Testing a local energy with a kink for a quartic potential on the line

(a) A particle on the line has H = −d²/dx² + V with V = x⁴/2 (ħ²/2m = 1). E₀ is its lowest energy. It is claimed that ξ = exp(|x| − 23x²/24) has Hξ/ξ ≥ C = 11/12 for x ≠ 0, and hence that E₀ ≥ C. Check the argument and its conclusion.
(b) As in (a), with V = x⁴, ξ = exp(|x| − 9x²/8) and C = 5/4.
(c) As in (a), with V = 4x⁴, ξ = exp(|x| − 8x²/5) and C = 11/5.

Bounds are rounded outwards (lower ones down, upper ones up). Gaps and percentages come from the rounded numbers as printed.

(a) The ground state has no node, so work among even states. By symmetry all formulas are written for x > 0.

With W = −ξ′/ξ = 23x/12 − 1 and U = V + W′ − W²,
  W′ = 23/12 and W² = 529x²/144 − 23x/6 + 1
  U = x⁴/2 − 529x²/144 + 23x/6 + 11/12
  U − 11/12 = x⁴/2 − 529x²/144 + 23x/6 = x(x − 19/12)²(x/2 + 9/32) + (125/96)x(x − 31/20)² ≥ 0
so the premise is right. But W jumps from 1 to −1 at the origin, which adds −2δ(x) to U. The argument proves only H + 2δ(x) ≥ 11/12.

The state ψ = e^(−ax²/2) has ⟨xⁿ⁺²⟩/⟨xⁿ⟩ = (n + 1)/(2a), and kinetic energy a/2. So ⟨H⟩ = a/2 + 3/(8a²), which has a minimum near a = 1.14, and a = 1 gives E₀ ≤ 1/2 + 3/8 = 7/8 = 0.875. That is less than C, so the conclusion is false.

A valid lower bound. For real W(x), integrating ‖ψ′ + Wψ‖² by parts gives H = A†A + U, with A = d/dx + W and U = V + W′ − W² (W(0) = 0 leaves no boundary term). As A†A ≥ 0, E₀ ≥ inf U, and a number lies under U if the difference can be written with no negative term. With W = bx² + ax, U = (1/2 − b²)x⁴ − 2abx³ − a²x² + 2bx + a, and inf U is largest near a = 0.750 and b = 0.250. For W = x²/4 + 3x/4,
  W′ = x/2 + 3/4 and W² = x⁴/16 + 3x³/8 + 9x²/16
  U = 7x⁴/16 − 3x³/8 − 9x²/16 + x/2 + 3/4
  U − 3/4 = 7x⁴/16 − 3x³/8 − 9x²/16 + x/2 = x(x − 1)²(7x/16 + 1/2) ≥ 0
so E₀ ≥ 3/4 = 0.75.

So 0.750 ≤ E₀ ≤ 0.875, a gap of 15% of the zero-point energy. Numerically (uncertified) E₀ ≈ 0.8416. On the same scale the lower bound misses it by 11%, and the upper by 4.0%. C ≈ 0.9167 lies above the numerical E₀ by 8.9% of that scale.

(b) With W = −ξ′/ξ = 9x/4 − 1 and U = V + W′ − W²,
  W′ = 9/4 and W² = 81x²/16 − 9x/2 + 1
  U = x⁴ − 81x²/16 + 9x/2 + 5/4
  U − 5/4 = x⁴ − 81x²/16 + 9x/2 = x²(x − 3/2)² + 3x(x − 39/32)² + 45x/1024 ≥ 0
so the premise is right. But W jumps from 1 to −1 at the origin, which adds −2δ(x) to U. The argument proves only H + 2δ(x) ≥ 5/4.

The state ψ = e^(−ax²/2) has ⟨xⁿ⁺²⟩/⟨xⁿ⟩ = (n + 1)/(2a), and kinetic energy a/2. So ⟨H⟩ = a/2 + 3/(4a²), which has a minimum near a = 1.44, and a = 3/2 gives E₀ ≤ 3/4 + 1/3 = 13/12 < 1.084. That is less than C, so the conclusion is false.

A valid lower bound. With W = bx² + ax, U = (1 − b²)x⁴ − 2abx³ − a²x² + 2bx + a, and inf U is largest near a = 0.945 and b = 0.353. For W = 3x²/8 + 15x/16,
  W′ = 3x/4 + 15/16 and W² = 9x⁴/64 + 45x³/64 + 225x²/256
  U = 55x⁴/64 − 45x³/64 − 225x²/256 + 3x/4 + 15/16
  U − 15/16 = 55x⁴/64 − 45x³/64 − 225x²/256 + 3x/4 = (55/64)x²(x − 1)² + (65/64)x(x − 89/104)² + 331x/53248 ≥ 0
so E₀ ≥ 15/16 > 0.937.

So 0.937 ≤ E₀ ≤ 1.084, a gap of 14% of the zero-point energy. Numerically (uncertified) E₀ ≈ 1.0604. On the same scale the lower bound misses it by 12%, and the upper by 2.2%. C = 1.25 lies above the numerical E₀ by 18% of that scale.

(c) With W = −ξ′/ξ = 16x/5 − 1 and U = V + W′ − W²,
  W′ = 16/5 and W² = 256x²/25 − 32x/5 + 1
  U = 4x⁴ − 256x²/25 + 32x/5 + 11/5
  U − 11/5 = 4x⁴ − 256x²/25 + 32x/5 = 4x²(x − 1)² + 8x(x − 89/100)² + 79x/1250 ≥ 0
so the premise is right. But W jumps from 1 to −1 at the origin, which adds −2δ(x) to U. The argument proves only H + 2δ(x) ≥ 11/5.

The state ψ = e^(−ax²/2) has ⟨xⁿ⁺²⟩/⟨xⁿ⟩ = (n + 1)/(2a), and kinetic energy a/2. So ⟨H⟩ = a/2 + 3/a², which has a minimum near a = 2.29, and a = 2 gives E₀ ≤ 1 + 3/4 = 7/4 = 1.75. That is less than C, so the conclusion is false.

A valid lower bound. With W = bx² + ax, U = (4 − b²)x⁴ − 2abx³ − a²x² + 2bx + a, and inf U is largest near a = 1.50 and b = 0.707. For W = 3x²/4 + 3x/2,
  W′ = 3x/2 + 3/2 and W² = 9x⁴/16 + 9x³/4 + 9x²/4
  U = 55x⁴/16 − 9x³/4 − 9x²/4 + 3x/2 + 3/2
  U − 22/15 = 55x⁴/16 − 9x³/4 − 9x²/4 + 3x/2 + 1/30 = x(x − 3/4)²(55x/16 + 93/32) + (45/256)(x − 23/60)² + 461/61440 ≥ 0
so E₀ ≥ 22/15 > 1.466.

So 1.466 ≤ E₀ ≤ 1.750, a gap of 17% of the zero-point energy. Numerically (uncertified) E₀ ≈ 1.6832. On the same scale the lower bound misses it by 13%, and the upper by 4.0%. C = 2.2 lies above the numerical E₀ by 31% of that scale.